Two electrons in an elliptic quantum dot

Two electrons in a trap with frequencies 1 and 1.2 have the relative Hamiltonian H = p² + ¼[x² + 1.44y²] + λ/r on ℝ², in oscillator units, with λ = 14. E₁ ≤ E₂ ≤ … are its triplet levels that are odd in x and even in y.

Bounds, including ρ, are rounded outwards (lower ones down, upper ones up). Gaps come from the printed numbers.

At λ = 0, the levels (i + ½) + 1.2(j + ½), with i odd and j even, begin with 2.1 at (1, 0), 4.1 at (3, 0), 4.5 at (1, 2), 6.1 at (5, 0), 6.5 at (3, 2), 6.9 at (1, 4), 8.1 at (7, 0), 8.5 at (5, 2) and 8.9 at (3, 4). The tangent 14/r ≥ 21/3.17 − 7r²/3.17³ takes 0.8790 off each squared trap frequency, leaving modes 0.3479 and 0.7490. So E₁ ≥ 7.520 from 6.6246 + 1.5 × 0.3479 + 0.5 × 0.7490 and E₂ ≥ 8.216 from 6.6246 + 3.5 × 0.3479 + 0.5 × 0.7490.

Trial functions are rᵏ cos lθ exp(−0.275r²), with θ the angle from the x axis and |l| ≤ k ≤ D. H sends rᵏ to (l² − k²)rᵏ⁻² + λrᵏ⁻¹ + (1.1k + 1.1)rᵏ + (0.0575 − 0.11 cos²θ)rᵏ⁺², and between l = 1, 3 and 5, cos²θ has diagonal 3/4, 1/2, 1/2 and couplings 1/4 and 1/4.

Levels rise with λ, and if Eₙ₊₁ ≥ ρ, a state with mean η < ρ and variance σ² proves Eₙ ≥ η − σ²/(ρ − η). So start from E₉ ≥ 8.9, and raise λ while the Ritz value of E₈ (D = 28) stays under that.
λ | Ritz values just below η | η − σ²/(ρ − η) | from here on
1 | 6.54, 6.88, 7.29, 8.50 | 8.8363 − (2.6×10⁻²²)/(8.9 − 8.8363) | E₈ ≥ 8.836
1.75 | 5.29, 6.84, 7.16, 7.58 | 8.7803 − (7.2×10⁻²³)/(8.836 − 8.7803) | E₇ ≥ 8.78
4.75 | 6.16, 6.61, 7.92, 8.28 | 8.7348 − (1.9×10⁻²⁵)/(8.78 − 8.7348) | E₆ ≥ 8.734
5.75 | 5.05, 6.54, 7.02, 8.24 | 8.6373 − (1.1×10⁻²⁴)/(8.734 − 8.6373) | E₅ ≥ 8.637
6.75 | 5.47, 6.90, 7.42 | 8.5579 − (1.7×10⁻²⁴)/(8.637 − 8.5579) | E₄ ≥ 8.557
9.5 | 6.54, 7.86 | 8.4556 − (2.7×10⁻²⁵)/(8.557 − 8.4556) | E₃ ≥ 8.455
11 | 7.09 | 8.3586 − (2.5×10⁻²⁶)/(8.455 − 8.3586) | E₂ ≥ 8.358

At λ = 14, take ρ = 8.358. The same inequality, Temple's, now bounds E₁ from the unrounded η and σ². E₁'s gap is relative to its Coulomb shift 6.01.
D | functions | E₁ | σ² for E₁ | gap | time
4 | 6 | [6.64, 8.14] | 0.33 | 25% | 7 ms
6 | 12 | [8.085, 8.109] | 0.0056 | 0.40% | 7 ms
8 | 20 | [8.10781, 8.10800] | 4.6×10⁻⁵ | 0.0032% | 10 ms
12 | 42 | [8.107994902, 8.107994909] | 1.5×10⁻⁹ | 1.2×10⁻⁷% | 20 ms
For E₁ alone, ρ = 8.216 would have served too. E₁'s trial state has weights 0.9371, 0.0616, 0.0013 in l = 1, 3, 5, and under 0.0001 in each other l.